Three electrons on a ring with a well

Three electrons (ħ = m = 1) move in the continuum on a ring of circumference 12, with −6 ≤ x ≤ 6, in the potential v(x) = −0.2χ[−0.25, 0.25], where χ is 1 on its interval and 0 elsewhere. They have the softened Coulomb repulsion w(r) = 1/√(r² + 1) along the chord r = (12/π)|sin(πΔx/12)|. E is the lowest doublet without flux. What does a flux Φ of half a quantum do?

Bounds, including those on w and one-electron levels, are rounded outwards (lower ones down, upper ones up). Tabulated gaps come from the printed numbers.

The lowest one-electron levels are:
Φ | orbital | free wavenumber | energy to first order in v | certified at least
0 | 1 | 0 | 0 − 0.008 | −0.011
0 | 2, 3 | ±(1/6)π | 0.137 − 0.008 ± 0.008 | 0.120, 0.136
0 | 4, 5 | ±(1/3)π | 0.548 − 0.008 ± 0.008 | 0.532, 0.547
½ | 1, 2 | ±(1/12)π | 0.034 − 0.008 ± 0.008 | 0.015, 0.034
½ | 3, 4 | ±(1/4)π | 0.308 − 0.008 ± 0.008 | 0.292, 0.308
Dropping w gives E ≥ −2 × 0.011 + 0.120 = 0.098, and w ≥ w(12/π) ≥ 0.253 for each of three pairs raises that to 0.857.

A preliminary trial state gives E ≤ 1.22. Bazley's inequality w ≥ P[P(w + c)⁻¹P]⁻¹P − c holds for any projection P and shift c > 0. If P keeps the orbital products with energy under the cutoff 1.22 + 3c, all others stay at or above 1.22, and a finite matrix gives the bound. Projected singly, the pairs in the orbitals (1,1,2), even or odd under exchange, would trade means for harmonic means:
pair | number | ⟨w⟩ | 1/⟨1/(w + 0.3)⟩ − 0.3
(1,1) even | 1 | 0.455 | 0.401
(1,2) odd | 1.5 | 0.449 − 0.142 ≈ 0.307 | 0.298
(1,2) even | 0.5 | 0.449 + 0.142 ≈ 0.591 | 0.530
First order is about 0.098 + 0.455 + 1.5 × 0.307 + 0.5 × 0.591 ≈ 1.309. The cutoff 2.12 keeps 82 doublets and gives 1.211. The best trial state's main configurations in the first eight orbitals have these uncertified weights.
orbitals | energy | in that matrix's lowest state | in the best trial state
(1,1,2) | −2 × 0.011 + 0.120 = 0.098 | 0.8303 | 0.8285
(2,3,3) | 0.120 + 2 × 0.136 = 0.392 | 0.0951 | 0.0953
(1,2,4) | −0.011 + 0.120 + 0.532 = 0.641 | 0.0300 | 0.0304
(1,3,5) | −0.011 + 0.136 + 0.547 = 0.672 | 0.0264 | 0.0267
(1,2,2) | −0.011 + 2 × 0.120 = 0.229 | 0.0074 | 0.0075
(1,3,3) | −0.011 + 2 × 0.136 = 0.261 | 0.0036 | 0.0036
(3,4,5) | 0.136 + 0.532 + 0.547 = 1.215 | 0.0020 | 0.0022
all others | – | 0.0052 | 0.0058

Rayleigh–Ritz gives upper bounds, and gaps are relative to w's effect, 1.11.
c | cutoff | states | lower | upper | gap | time
0.3 | 2.12 | 82 | 1.2115 | 1.2127 | 0.11% | 70 ms
1 | 4.22 | 244 | 1.21221 | 1.21238 | 0.015% | 0.13 s
3 | 10.22 | 904 | 1.2123245 | 1.2123304 | 0.00053% | 0.95 s
So 1.2123245 ≤ E ≤ 1.2123304. Even without w, the enclosures of the orbital energies would leave a gap of 1.9×10⁻⁶. The trial state has ⟨Σw⟩ ≈ 1.04 and largest natural occupations 1.735, 0.969, 0.228, 0.033.

The same method encloses the other states.
state | bound without w | main orbitals and weight | lower | upper | minus E
lowest quartet at Φ = 0 | 0.245 | (1,2,3), 99% | 1.2351384 | 1.2351438 | [0.0228080, 0.0228193]
lowest doublet at Φ = ½ | 0.064 | (1,1,2), 82% | 1.1797914 | 1.1797971 | [−0.0325390, −0.0325274]
lowest quartet at Φ = ½ | 0.341 | (1,2,3), 99% | 1.3278941 | 1.3278996 | [0.1155637, 0.1155751]
The flux lowers the ground state by between 0.0325274 and 0.0325390. The ground state is a doublet at both fluxes.

Other repulsions give:
w | ground state at Φ = 0 | at Φ = ½ | shift
0.1/√(r² + 1) | doublet [0.21996, 0.21998] | doublet [0.18622, 0.18623] | [−0.03376, −0.03373]
0.25/√(r² + 1) | doublet [0.39515, 0.39517] | doublet [0.36212, 0.36214] | [−0.03305, −0.03301]
0.5/√(r² + 1) | doublet [0.67703, 0.67706] | doublet [0.64452, 0.64455] | [−0.03254, −0.03248]
1.5/√(r² + 1) | quartet [1.72066, 1.72067] | doublet [1.69000, 1.69003] | [−0.03067, −0.03063]